Metropolis dynamics of the ferromagnetic Ising chain in a field

Each site of an infinite chain has a spin + or −. A configuration's weight has a factor 9 for each pair of equal neighbours and 3 for each + spin. Each site flips at the rate min(1, new weight/old weight). Bound the generator's gap Δ in equilibrium.

All bounds are rounded outwards (lower ones down, upper ones up), and the certificate's g − Σa is rounded down. The percentage width comes from the printed bounds, as does the percentage after “at least”, which is rounded down.

Minus the generator is H = Σhᵢ, where hᵢ flips site i (the dot), and is a projector times the sum g of its two rates:
context | + → − | − → + | g
+·+ | 1/243 | 1 | 244/243
+·− −·+ | 1/3 | 1 | 4/3
−·− | 1 | 1/27 | 28/27

Path coupling gives Δ ≥ κ if a one-site difference between two copies always heals faster, by κ, than it spreads. It spreads to a neighbour at the difference of that neighbour's two flip rates. The worst contexts, one for each net rate:
context | healing rate | spreading rates at offsets −1,1 | net
++·−− | 4/3 | 80/243, 26/27 | 10/243
++·+− | 244/243 | 80/243, 2/3 | 2/243
−+·−− | 4/3 | 2/3, 26/27 | −8/27
−+·+− | 244/243 | 2/3, 2/3 | −80/243
−−·−− | 28/27 | 26/27, 26/27 | −8/9
So it fails.

On 2 free sites (in parentheses) between fixed ones, the nonzero blocks of H are
+(++,+−,−+,−−)+: [[2,−1,−1,0], [−243,324,0,−81], [−243,0,324,−81], [0,−243,−243,486]]/243, characteristic polynomial x(3x − 4)(729x² − 2436x + 1472), eigenvalues 0, 0.792, 4/3, 2.55
+(++,+−,−+,−−)− (and 1 more with this spectrum): [[82,−81,−1,0], [−243,324,0,−81], [−243,0,486,−243], [0,−243,−9,252]]/243, eigenvalues 0, 0.768, 1.84, 2.10
−(++,+−,−+,−−)−: [[18,−9,−9,0], [−27,54,0,−27], [−27,0,54,−27], [0,−1,−1,2]]/27, characteristic polynomial x(x − 2)(81x² − 222x + 64), eigenvalues 0, (37 − √793)/27, 2, (37 + √793)/27

On 3 free sites, the slowest blocks of H are
+(+++,++−,+−+,+−−,−++,−+−,−−+,−−−)− (and 1 more with this spectrum): [[83,−81,−1,0,−1,0,0,0], [−243,325,0,−81,0,−1,0,0], [−243,0,567,−243,0,0,−81,0], [0,−243,−9,333,0,0,0,−81], [−243,0,0,0,405,−81,−81,0], [0,−243,0,0,−243,729,0,−243], [0,0,−243,0,−243,0,729,−243], [0,0,0,−243,0,−9,−9,261]]/243, eigenvalues 0, 0.540, 1.22, 1.40, 2.01, …
−(+++,++−,+−+,+−−,−++,−+−,−−+,−−−)−: [[163,−81,−1,0,−81,0,0,0], [−243,405,0,−81,0,−81,0,0], [−243,0,729,−243,0,0,−243,0], [0,−243,−9,495,0,0,0,−243], [−243,0,0,0,405,−81,−81,0], [0,−243,0,0,−243,729,0,−243], [0,0,−9,0,−243,0,495,−243], [0,0,0,−9,0,−9,−9,27]]/243, eigenvalues 0, 0.155, (50 − 2√67)/27, 1.49, 2.25, …

A short certificate, checked exactly, is M = 0.5{h₁,h₂} + 0.5{h₄,h₅} + 0.6{h₁,h₃} − 0.1{h₂,h₄} + 0.5{h₃,h₅} + 0.5{h₁,h₄} + 0.5{h₂,h₅} + {h₁,h₅} + ΣᵢΣ_P aᵢ(P) g(P) Pᵢ ≥ 0, where h = Σg(P) P, with one projector P for each context:
context | g | a₁, a₂, a₃, a₄, a₅ | g − Σa
+·+ | 244/243 | 0.4, 0.1, 0, 0.1, 0.3 | 0.104
+·− | 4/3 | 0.15, 0.35, 0, 0.2, 0.53 | 0.103
−·+ | 4/3 | 0.45, 0.25, 0, 0.4, 0.13 | 0.103
−·− | 28/27 | 0, 0.45, 0.01, 0.4, 0.07 | 0.107
The anticommutators have total weight 1 at each distance up to 4, as in H², and farther terms commute and have products ≥ 0. So the translates of M add up to at most H² − 0.103H, and Δ ≥ 0.103.

The transfer matrix on +, − is [[27,1], [3,9]]. From x² − 36x + 240 = 0 its top eigenvalue is 18 + 2√21, with left vector (1, 0.05505) and right (1, 0.1652). Unrounded, these give P(++) = 0.9850, P(+−) = 0.0060, P(−+) = 0.0060, P(−−) = 0.0030.

Upper bounds. A test function Σₓe^(ikx)uₓ gives Δ ≤ f/S, its Dirichlet form over its variance, per site. Below, [w] is 1 where the string w occurs and 0 elsewhere. For u = spin at k = 0, f sums probability × rate × |change|² over one direction of each move that contributes: +(−→+) 0.00602 × 1 × 4; −(−→+)+ 0.00200 × 1 × 4; −(−→+)− 0.000989 × 1/27 × 4. S is the Fourier sum of the covariances at all distances, and both come from unrounded values. The best few distinct bounds from each length of string, with k the best multiple of π/2 or π/3 for each u:
u | mean | covariance at distance 0, 1, … | k | S | f | Δ ≤
spin | 0.982 | 0.0357, 0.0116, 0.00378 | 0 | 0.0701 | 0.0322 | 0.460
[++] | 0.985 | 0.0148, 0.00882, 0.00287 | 0 | 0.0410 | 0.0201 | 0.491
[+−] | 0.00602 | 0.00599, −0.0000363, −0.0000118 | 0 | 0.005881 | 0.004065 | 0.692
[+++] | 0.979 | 0.0206, 0.0146, 0.00871 | 0 | 0.0757 | 0.0400 | 0.529
[++−] | 0.00599 | 0.00595, −0.0000359, −0.0000359 | 0 | 0.00577 | 0.00400 | 0.694
[++++] | 0.973 | 0.0262, 0.0203, 0.0145, 0.00861 | 0 | 0.1213 | 0.06748 | 0.557
Optimizing u on 2, 3, 4, 7, 9 sites (2, 4, 8, 64, 256 parameters, 0.6 s) gives Δ ≤ 0.460, 0.445, 0.436, 0.426, 0.425 at k = 0.

Lower bounds. Let εₘ be the least nonzero level of m consecutive terms with the worst fixed boundary. Terms more than 1 apart commute, so their products are ≥ 0, and ‖h‖ ≤ 4/3. Squaring the block and adding its translates, as Knabe did, then gives Δ ≥ (mεₘ − 4/3)/(m − 1), which no length below makes positive. Gosset and Mozgunov's weights j(m + 1 − j) on the terms give (75/77)(ε₈ − 4/45) at m = 8. More flexibly, a semidefinite program makes Σᵢⱼhᵢhⱼ/(m − |i − j|) − γΣhᵢ/m + Y⊗1 − 1⊗Y ≥ 0 on the block, where Y acts on the excited states of m − 1 terms, within each class of strings that they connect. Over all translates Y cancels and only distant products are missing, so H² ≥ γH and Δ ≥ γ.
m | largest matrix | εₘ ≥ | that boundary | Gosset–Mozgunov | unknowns in Y | γ | seconds
2 | 4 | 0.3273 | −…− | none | 4 | fails (≈ −0.15) | <0.01
3 | 8 | 0.1553 | −…− | none | 24 | 0.00912 | 0.02
4 | 16 | 0.1080 | −…− | none | 112 | 0.0954 | 0.04
5 | 32 | 0.1001 | −…− | none | 480 | 0.154 | 0.2
6 | 64 | 0.1069 | −…− | none | 1984 | 0.203 | 3
7 | 128 | 0.1201 | −…− | 0.00898 | 8064 | 0.247 | 106
8 | 256 | 0.1363 | −…− | 0.0461 | – | not run | 0.2

What mattered at m = 6. Each version of that inequality is limited by a worst block state (uncertified), whose products at distance 0, 1, … add up to about the best γ, in units of its energy. With Y = 0 it has 5, 18, 27, 27, 18, 5% of its energy on successive terms, whereas Y forces equal shares.
version | % of its energy in the leading contexts | products by distance | γ
Y = 0 | −·−: 39, +·−: 30, −·+: 30, +·+: 1 | 1.214, −1.407, 0.086, 0.027, 0.008, 0.001 | none
no products beyond distance 1 | −·−: 50, +·−: 25, −·+: 25, +·+: <1 | 1.183, −1.331 | none
full | −·−: 47, +·−: 26, −·+: 26, +·+: 1 | 1.192, −1.275, 0.137, 0.072, 0.049, 0.029 | 0.203

So 0.247 ≤ Δ ≤ 0.425, a width of 42% of the upper bound. The level ε₈ ≤ 0.1364, with 4, 12, 16, 18, 18, 16, 12, 4% of its energy on successive terms, lies at least 44% below Δ: the ends put it inside the bulk gap.